The saturation field of the Hubbard model on the simple cubic lattice

Spin-½ electrons move on an infinite three-dimensional lattice. The bond vectors, in the lattice basis, are (1,0,0), (0,1,0), (0,0,1). Each site has six bonds.

  H = −Σ_bonds t T_ij + Σ_sites (U/2) q_i²,

with T_ij = Σ_σ (c†_iσ c_jσ + h.c.) and q_i = n_i − 1. Here t = 1 and U = 2. There is n = 1 electron per site. A field adds −ω times the total Sᶻ. What is the least ω = ω_c at which the state with all spins up is a ground state?

Bounds are rounded outwards (lower ones down, upper ones up), and Lanczos's values of Δ up; a tiny safety margin can shift even round values. Percentages come from the printed bounds.

A lower bound on ω_c. The polarized state cannot hop, and is an eigenstate of H with energy 0 per site. If one flipped spin changes H by Δ, a dilute gas of them wins for ω < −Δ. Apply S⁻_i, summed over the cells R with phase exp(ik·R) at k = (π, π, π). Lanczos's recursion from this state has the diagonal elements 0, 2, 2, 2, 2 and squared couplings 24, 36, 340/9, 308/9. Two vectors give Δ = 1 − √(1 + 24) ≤ −4.0000, and further ones −6.2284, −7.5710 and −8.2909.
A larger basis has every configuration, up to translation, that H reaches in a few steps from a flip within one site. With 129 of them, the lowest Δ is about 0.000 at k = (0, 0, 0), −1.461 at (0, 0, π/2), −2.457 at (0, 0, π), −4.424 at (0, π, π/2), −5.462 at (0, π, π), −6.989 at (2π/3, 2π/3, 2π/3) and −8.356 at (π, π, π). At k = (π, π, π) the proved bounds are:
steps | configurations | ω_c is at least
1 | 7 | 4.0000
2 | 25 | 6.2284
3 | 63 | 7.5838
4 | 129 | 8.3559
6 | 377 | 9.1129
8 | 833 | 9.4497
The flip can also fall apart. A hole at k = (π, π, π) changes H by at most −5.0000, and a distant down electron at k = (0, 0, 0) by at most −5.0000, so ω_c ≥ 10, which is better.

An upper bound. Spread the terms of one cell of H − ωSᶻ over equivalent places in a cluster operator h. The whole is then a positive sum of symmetric copies of h, so if all spins up is lowest in each, it is an exact ground state. The table has the least ω for which this was proved, with each type of term's total shared equally and with the shares optimized. Sites are named by position, so 100 is the site at (1,0,0).
row | sites | bonds | equal weights | optimized | excess over 10 | seconds
(a) | 000 001 | 1 | 11.042 | 11.042 | 10% | <0.1
(b) | 000 001 010 | 2 | 11.531 | 10.718 | 7.2% | <0.1
(c) | 000 001 010 011 | 4 | 10.556 | 10.556 | 5.6% | 0.1
(d) | 000 001 010 100 | 3 | 12.573 | 10.550 | 5.5% | 0.1
(e) | 000 001 010 011 100 | 5 | 11.329 | 10.451 | 4.5% | 0.4
(f) | 001 010 011 012 021 | 4 | 13.671 | 10.447 | 4.5% | 0.2
(g) | 000 001 010 011 100 101 | 7 | 10.843 | 10.382 | 3.8% | 0.8
(h) | 001 010 011 012 021 111 | 5 | 14.743 | 10.376 | 3.8% | 0.7
(i) | 000 001 010 011 100 101 110 | 9 | 10.708 | 10.332 | 3.3% | 3
(j) | 011 101 110 111 112 121 211 | 6 | 15.770 | 10.325 | 3.3% | 2

Row (a), with sites numbered from 1 as listed, has bonds 12. At ω = 11.05, take
  h = −3 T_12 + (q_1² + q_2²)/2 − 11.05(Sᶻ_1 + Sᶻ_2)/2.
All spins up has −5.525. With Sᶻ lower by ½, 1, 3/2, … the lowest levels exceed that by about 0.26, 0.004, 5.79, 11.05. So ω_c ≤ 11.05. The table's 11.042 has a separate certificate, not shown, with less rounded coefficients.

Row (b) has bonds 12 13. At ω = 10.72, take
  h = −3(T_12 + T_13)/2 + 0.679 q_1² + 0.321(q_2² + q_3²)/2 − 5.36 Sᶻ_1 − 5.36(Sᶻ_2 + Sᶻ_3)/2.
All spins up has −5.36. The levels exceed that by about 0.11, 0.0007, 1.40, 2.63, 6.97, 10.72. So ω_c ≤ 10.72. The table's 10.718 has a separate certificate.

Row (e) has bonds 12 13 15 24 34. At ω = 10.46, take
  h = −1.967(T_12 + T_13)/2 − 0.898 T_15 − 0.135(T_24 + T_34)/2 + 0.581 q_1² + 0.329(q_2² + q_3²)/2 − 0.042 q_4² + 0.132 q_5² − 4.992 Sᶻ_1 − 3.667(Sᶻ_2 + Sᶻ_3)/2 − 0.237 Sᶻ_4 − 1.564 Sᶻ_5.
All spins up has −5.23. The levels exceed that by about 0.02, 0.002, 0.12, 0.29, 1.18, 1.94, 2.91, 3.69, 7.38, 10.46. So ω_c ≤ 10.46. The table's 10.451 has a separate certificate.

Row (g) has bonds 12 13 15 24 26 34 56. At ω = 10.39, take
  h = −0.918 T_12 − 1.827(T_13 + T_15 + T_24 + T_26)/4 − 0.255(T_34 + T_56)/2 + 0.685(q_1² + q_2²)/2 + 0.315(q_3² + q_4² + q_5² + q_6²)/4 − 6.345(Sᶻ_1 + Sᶻ_2)/2 − 4.045(Sᶻ_3 + Sᶻ_4 + Sᶻ_5 + Sᶻ_6)/4.
All spins up has −5.195. The levels exceed that by about 0.03, 0.001, 0.43, 0.81, 1.28, 1.70, 2.32, 2.89, 4.18, 5.31, 8.00, 10.39. So ω_c ≤ 10.39. The table's 10.382 has a separate certificate.

Row (j) is best, and equal weights reach only 10.556. Result: 10 ≤ ω_c ≤ 10.325. So no larger complex can lie more than 0.325 per flip below the best of the trial states. The upper bound comes from row (j), by a separate certificate that is not shown.